Which solvable potential comes closest to a Coulomb potential with core polarization?

In the continuum in three dimensions, H = −½∇² + V(r) in atomic units, with V(r) = −1/r − 0.5/(r² + 4)². With n radial nodes, bound the levels (n = 1, ℓ = 2), (n = 2, ℓ = 1), (n = 3, ℓ = 0) and (n = 0, ℓ = 6) by pointwise comparison with solvable potentials. Errors, in brackets, are relative to the binding energy.

Bounds are rounded outwards (lower ones down, upper ones up). Errors and the gap come from the printed numbers.

Let U be V plus the centrifugal term. If U − W ≥ c everywhere, min–max puts each level above c plus W's level, and U − W ≤ c puts it below. Each c is proved in interval arithmetic, for rounded parameters. Only some of the forms tried are listed. On each side the last is the best, leaving aside any that barely improves on a simpler one or whose fitted range far exceeds the state's radius. Errors are measured from the middle of the node count's interval.

For n = 1, ℓ = 2, U = −1/r − 0.5/(r² + 4)² + 3/r², and a validated node count gives −0.0313193 < E < −0.0313192.
- The Coulomb form, W = ½[s(s − 1)/r² − b/r], has the level ½[−b²/(2n + 2s)²]. With s = 3 and b = 2.04: W = 3/r² − 1.02/r and U − W ≥ −0.00026, tightest at r ≈ 1.1. Adding ½[−(2.04/8)²] ≈ −0.03251 gives E ≥ −0.0328 (4.7%).
- Kratzer, with s = 2.98 and b = 1.99: W = 2.9502/r² − 0.995/r and U − W ≥ −0.000129, tightest at r ≈ 19. Adding ½[−(1.99/7.96)²] ≈ −0.0312500 gives E ≥ −0.031379 (0.19%).
- The oscillator form, W = ½[s(s − 1)/r² + b²r²], has the level ½[b(4n + 2s + 1)]. With s = 3 and b = 0.00603: W = 3/r² + 0.00001818045r² and U − W ≤ −0.04969, tightest at r ≈ 30. Adding ½[0.00603·11] ≈ 0.03317 gives E ≤ −0.0165 (47%).
- Coulomb, with s = 3 and b = 2: W = 3/r² − 1/r and U − W ≤ 0, tightest at r = ∞. Adding ½[−(2/8)²] ≈ −0.0312500 gives E ≤ −0.031250 (0.22%).
- From above, the search found no gain, after rounding, from moving s away from 3 in the Coulomb and oscillator forms.
The gap is 0.41%. This is how far the two best curves lie from U:
r | 4.6 | 10 | 22 | 28 | 37
probability inside r | 2% | 15% | 53% | 84% | 98%
Kratzer, below | 0.000606 | 0.000081 | 0.000003 | 0.000013 | 0.000030
Coulomb, above | 0.000790 | 0.000046 | 0.000002 | 0.000001 | 3×10⁻⁷

For n = 2, ℓ = 1, U = −1/r − 0.5/(r² + 4)² + 1/r², and a validated node count gives −0.0314546 < E < −0.0314545.
- Coulomb, with s = 2 and b = 2.04: W = 1/r² − 1.02/r and U − W ≥ −0.00026, tightest at r ≈ 1.1. Adding ½[−(2.04/8)²] ≈ −0.03251 gives E ≥ −0.0328 (4.3%).
- Kratzer, with s = 1.97 and b = 1.99: W = 0.95545/r² − 0.995/r and U − W ≥ −0.000146, tightest at r ≈ 16. Adding ½[−(1.99/7.94)²] ≈ −0.0314076 gives E ≥ −0.031554 (0.32%).
- Oscillator, with s = 2 and b = 0.00361: W = 1/r² + 0.00000651605r² and U − W ≤ −0.03529, tightest at r ≈ 43. Adding ½[0.00361·13] ≈ 0.02347 gives E ≤ −0.0118 (62%).
- Coulomb, with s = 2 and b = 2: W = 1/r² − 1/r and U − W ≤ 0, tightest at r = ∞. Adding ½[−(2/8)²] ≈ −0.031250 gives E ≤ −0.03125 (0.65%).

For n = 3, ℓ = 0, U = −1/r − 0.5/(r² + 4)², and a validated node count gives −0.031445 < E < −0.031444.
- Coulomb, with s = 1 and b = 2.04: W = −1.02/r and U − W ≥ −0.00026, tightest at r ≈ 1.1. Adding ½[−(2.04/8)²] ≈ −0.03251 gives E ≥ −0.0328 (4.3%).
- Kratzer, with s = 0.95 and b = 2.01: W = −0.02375/r² − 1.005/r and U − W ≥ 0, tightest at r = ∞. Adding ½[−(2.01/7.9)²] ≈ −0.032367 gives E ≥ −0.03237 (2.9%).
- The Eckart form, W = ½[s(s − 1)α²/sinh²(αr) − bα coth(αr)], has the level ½[−b²/(2n + 2s)² − α²(n + s)²] if b > 2α(n + s)². With α = 0.011, s = 1 and b = 2.05: W = −0.011275 coth(0.011r) and U − W ≥ 0.002026, tightest at r ≈ 25. Adding ½[−(2.05/8)² − 0.044²] ≈ −0.033800 gives E ≥ −0.03178 (1.1%).
- Coulomb, with s = 1 and b = 2: W = −1/r and U − W ≤ 0, tightest at r = ∞. Adding ½[−(2/8)²] ≈ −0.031250 gives E ≤ −0.03125 (0.62%).

For n = 0, ℓ = 6, U = −1/r − 0.5/(r² + 4)² + 21/r², and a validated node count gives −0.010204220 < E < −0.010204219.
- Kratzer, with s = 6.99 and b = 1.99: W = 20.93505/r² − 0.995/r and U − W ≥ −0.0000974, tightest at r ≈ 25. Adding ½[−(1.99/13.98)²] ≈ −0.0101312 gives E ≥ −0.010229 (0.24%).
- Oscillator, with s = 7 and b = 0.00242: W = 21/r² + 0.0000029282r² and U − W ≤ −0.02703, tightest at r ≈ 56. Adding ½[0.00242·15] ≈ 0.01815 gives E ≤ −0.0088 (14%).
- Coulomb, with s = 7 and b = 2: W = 21/r² − 1/r and U − W ≤ 0, tightest at r = ∞. Adding ½[−(2/14)²] ≈ −0.010204082 gives E ≤ −0.01020408 (0.0014%).

By these comparisons, the step from (n = 2, ℓ = 1) up to (n = 3, ℓ = 0) is between −0.00053 and 0.00031, which leaves their order open.